Rydberg blockade on a 12-site patch of the maple-leaf lattice, at detuning Δ = 2

12 atoms sit on a triangular grid of spacing 1 (dots are empty):
 .   1   .   .
   2   3   4   .
 5   6   7   8
   .   .   9  10
 .   .  11  12
A radius of 1.3 blockades 21 pairs: 1–2, 1–3, 2–3, 2–5, 2–6, 3–4, 3–6, 3–7, 4–7, 4–8, 5–6, 6–7, 7–8, 7–9, 8–9, 8–10, 9–10, 9–11, 9–12, 10–12, 11–12. No such pair may be doubly excited. In units of half the Rabi frequency, H = −Σ σˣᵢ − Δk on the allowed configurations, where k counts excited atoms and Δ = 2. Bound the lowest energy E₀.

Bounds, including those on Hψ/ψ, ⟨k⟩ and the cliques' levels, are rounded outwards (lower ones down, upper ones up). Widths come from the printed bounds.

Keeping the blockade only inside the cliques {1,3}, {2,5,6}, {4,7,8}, {9,10,12}, {11} enlarges the space, which can only lower the energy. Each clique is then a superatom whose drive grows as √size, with lowest level −(2 + √(4 + 4×3))/2 = −3, −(2 + √(4 + 4×2))/2 > −2.733 and −(2 + √(4 + 4×1))/2 > −2.415, so E₀ ≥ −3×3 − 2.733 − 2.415 = −14.148.

Off-diagonal elements are ≤ 0, so E₀ ≥ min Hψ/ψ for any ψ > 0 (Barta). The N(k) configurations with k excitations leave at most F(k) atoms free to be excited. Take ψ = 1.18ᵏ. Then Hψ/ψ (last column) is lowest for an excited set that leaves the most free:
k | N | such a set | its free atoms | F | −k/1.18 − 2k − 1.18F ≥
0 | 1 | {} | {1…12} | 12 | −14.16
1 | 12 | {1} | {4…12} | 9 | −13.47
2 | 45 | {1,5} | {4,7…12} | 7 | −13.96
3 | 60 | {1,4,5} | {9,10,11,12} | 4 | −13.27
4 | 27 | {1,4,10,11} | {5,6} | 2 | −13.75
5 | 3 | {1,4,5,10,11} | {} | 0 | −14.24
So this ψ gives E₀ ≥ −14.24. From above, ψ = 2.4ᵏ weights the rows by N×5.76ᵏ ≈ 1, 69.1, 1493, 11,466, 29,720, 19,021. The unrounded weights give ⟨k⟩ ≥ 4.070, so E₀ ≤ −(2 + 2/2.4)⟨k⟩ ≤ −11.53.

Now let ψ be any function of k. Barta gives E₀ ≥ −13.76 if every ratio r(k) = ψ(k+1)/ψ(k) has F(k)r(k) ≤ 13.76 − 2k − k/r(k−1). Rounding each down:
  r(0) = 13.76/12 → 1.146
  r(1) = (13.76 − 2 − 1/1.146)/9 → 1.209
  r(2) = (13.76 − 4 − 2/1.209)/7 → 1.157
  r(3) = (13.76 − 6 − 3/1.157)/4 → 1.291
  r(4) = (13.76 − 8 − 4/1.291)/2 → 1.33
and finally 13.76 − 10 − 5/1.33 ≈ 0.00060 ≥ 0. This is a tridiagonal eigenproblem with squared off-diagonals (k+1)F(k) = 12, 18, 21, 16, 10. Rayleigh's upper bound replaces F(k) by its mean (k+1)N(k+1)/N(k), giving 12, 2²×45/12 ≈ 15.0, 3²×60/45 ≈ 12.0, 4²×27/60 ≈ 7.20, 5²×3/27 ≈ 2.78.

Or each excited atom brings its own factor:
atoms | neighbours | factor | true occupation ≈
1 | 1: {2,3} | 1.78 | 0.84
5 | 5: {2,6} | 1.38 | 0.59
11 | 11: {9,12} | 1.78 | 0.84
4 | 4: {3,7,8} | 1.31 | 0.58
10 | 10: {8,9,12} | 1.78 | 0.83
12 | 12: {9,10,11} | 0.67 | 0.004
2 | 2: {1,3,5,6} | 0.3 | 0.004
6 | 6: {2,3,5,7} | 1.31 | 0.20
8 | 8: {4,7,9,10} | 0.67 | 0.01
3 | 3: {1,2,4,6,7} | 0.67 | 0.003
7 | 7: {3,4,6,8,9} | 1.25 | 0.20
9 | 9: {7,8,10,11,12} | 0.32 | 0.003
Of the 148 configurations, none is worse than the first of these three:
  {2,7,10,11} excited, none free: −8 − 1/0.3 − 1/1.25 − 2/1.78 ≥ −13.257
  {2,4,9} excited, none free: −6 − 1/0.3 − 1/1.31 − 1/0.32 ≥ −13.222
  {2,4,10,11} excited, none free: −8 − 1/0.3 − 1/1.31 − 2/1.78 ≥ −13.221
So E₀ ≥ −13.257, against −14.24 with one factor.

Barta's and Rayleigh's bounds, each optimized separately, with parameters counted after symmetry and widths relative to the 2.5879 that driving provably gains below −10:
  ψ(k), from the two tridiagonal eigenvalues (5 parameters): [−13.7579, −11.6581], 81%
  a factor per excited atom (12 parameters): [−13.2131, −12.5655], 25%
  × a function of k (16 parameters): [−12.9615, −12.5674], 15%
  × a factor per free atom (25 parameters, 0.1 s): [−12.6510, −12.5860], 2.5%
  × pair factors at distance 2 in the blockade graph (40 parameters, 0.1 s): [−12.6331, −12.5864], 1.8%
  eigenvector (all 148 configurations): [−12.5880, −12.5879]

Eigenvectors also give E₀ ≥ −11.5847 at Δ = 1.75 and −13.6275 at 2.25. By concavity in Δ, the ground state's ⟨k⟩ lies between 4(12.5879 − 11.5847) = 4.0128 and 4(13.6275 − 12.5879) = 4.1584. So a measurement finds one of the 3 maximum independent sets with probability ≥ ⟨k⟩ − 4 ≥ 0.0128 (numerically 0.37).